Three electrons on a ring with a barrier

Three electrons (ħ = m = 1) move in the continuum on a ring of circumference 4, with −2 ≤ x ≤ 2, in the potential v(x) = χ[−0.25, 0.25], where χ is 1 on its interval and 0 elsewhere. They have the softened Coulomb repulsion w(r) = 2/√(r² + 0.25) along the chord r = (4/π)|sin(πΔx/4)|. E is the lowest doublet without flux. What does a flux Φ of half a quantum do?

Bounds, including those on w and one-electron levels, are rounded outwards (lower ones down, upper ones up). Tabulated gaps come from the printed numbers.

The lowest one-electron levels are:
Φ | orbital | free wavenumber | energy to first order in v | certified at least
0 | 1 | 0 | 0 + 0.125 | 0.098
0 | 2, 3 | ±(1/2)π | 1.234 + 0.125 ± 0.113 | 1.245, 1.471
0 | 4, 5 | ±π | 4.935 + 0.125 ± 0.080 | 4.978, 5.149
½ | 1, 2 | ±(1/4)π | 0.308 + 0.125 ± 0.122 | 0.311, 0.525
½ | 3, 4 | ±(3/4)π | 2.776 + 0.125 ± 0.098 | 2.801, 3.007
Dropping w gives E ≥ 2 × 0.098 + 1.245 = 1.441, and w ≥ w(4/π) ≥ 1.462 for each of three pairs raises that to 5.827.

A preliminary trial state gives E ≤ 7.56. Bazley's inequality w ≥ P[P(w + c)⁻¹P]⁻¹P − c holds for any projection P and shift c > 0. If P keeps the orbital products with energy under the cutoff 7.56 + 3c, all others stay at or above 7.56, and a finite matrix gives the bound. Projected singly, the pairs in the orbitals (1,1,2), even or odd under exchange, would trade means for harmonic means:
pair | number | ⟨w⟩ | 1/⟨1/(w + 0.02)⟩ − 0.02
(1,1) even | 1 | 2.303 | 2.056
(1,2) odd | 1.5 | 2.280 − 0.558 ≈ 1.722 | 1.667
(1,2) even | 0.5 | 2.280 + 0.558 ≈ 2.838 | 2.606
First order is about 1.441 + 2.303 + 1.5 × 1.722 + 0.5 × 2.838 ≈ 7.746. The cutoff 7.62 keeps 19 doublets and gives 7.532. The best trial state's main configurations in the first eight orbitals have these uncertified weights.
orbitals | energy | in that matrix's lowest state | in the best trial state
(1,1,2) | 2 × 0.098 + 1.245 = 1.441 | 0.9559 | 0.9521
(2,3,3) | 1.245 + 2 × 1.471 = 4.187 | 0.0232 | 0.0246
(1,2,3) | 0.098 + 1.245 + 1.471 = 2.814 | 0.0091 | 0.0093
(1,2,5) | 0.098 + 1.245 + 5.149 = 6.492 | 0.0057 | 0.0063
(1,3,4) | 0.098 + 1.471 + 4.978 = 6.547 | 0.0055 | 0.0060
(1,1,4) | 2 × 0.098 + 4.978 = 5.174 | 0.0006 | 0.0007
(2,4,4) | 1.245 + 2 × 4.978 = 11.201 | left out | 0.0003
all others | – | under 0.0005 | 0.0007

Rayleigh–Ritz gives upper bounds, and gaps are relative to w's effect, 6.12.
c | cutoff | states | lower | upper | gap | time
0.02 | 7.62 | 19 | 7.532 | 7.571 | 0.64% | 50 ms
2 | 13.56 | 48 | 7.5527 | 7.5624 | 0.16% | 60 ms
7 | 28.56 | 152 | 7.55868 | 7.55927 | 0.0096% | 90 ms
15 | 52.56 | 394 | 7.559065 | 7.559099 | 0.00056% | 0.27 s
30 | 97.56 | 978 | 7.559077 | 7.559095 | 0.00029% | 1.2 s
At the fixed cutoff 52.56, c = 0.75 gives 7.558995, c = 7.5 gives 7.559053, c = 15 gives 7.559065 and c = 16.5 gives only the omitted states' 52.56 − 3 × 16.5 = 3.06. Altogether 7.559077 ≤ E ≤ 7.559095. Even without w, the enclosures of the orbital energies would leave a gap of 1.3×10⁻⁵.

The same method encloses the other states.
state | bound without w | main orbitals and weight | lower | upper | minus E
lowest quartet at Φ = 0 | 2.814 | (1,2,3), over 99% | 8.326806 | 8.326830 | [0.767711, 0.767753]
lowest doublet at Φ = ½ | 1.147 | (1,1,2), 95% | 7.280404 | 7.280423 | [−0.278691, −0.278654]
lowest quartet at Φ = ½ | 3.637 | (1,2,3), over 99% | 9.140739 | 9.140759 | [1.581644, 1.581682]
The flux lowers the ground state by between 0.278654 and 0.278691. The ground state is a doublet at both fluxes.

Other repulsions give:
w | ground state at Φ = 0 | at Φ = ½ | shift
0.2/√(r² + 0.25) | doublet [2.07038, 2.07040] | doublet [1.77912, 1.77914] | [−0.29128, −0.29124]
0.5/√(r² + 0.25) | doublet [3.00484, 3.00487] | doublet [2.71687, 2.71690] | [−0.28800, −0.28794]
1/√(r² + 0.25) | doublet [4.54323, 4.54326] | doublet [4.25963, 4.25965] | [−0.28363, −0.28358]
3/√(r² + 0.25) | doublet [10.50795, 10.50798] | doublet [10.23050, 10.23054] | [−0.27748, −0.27741]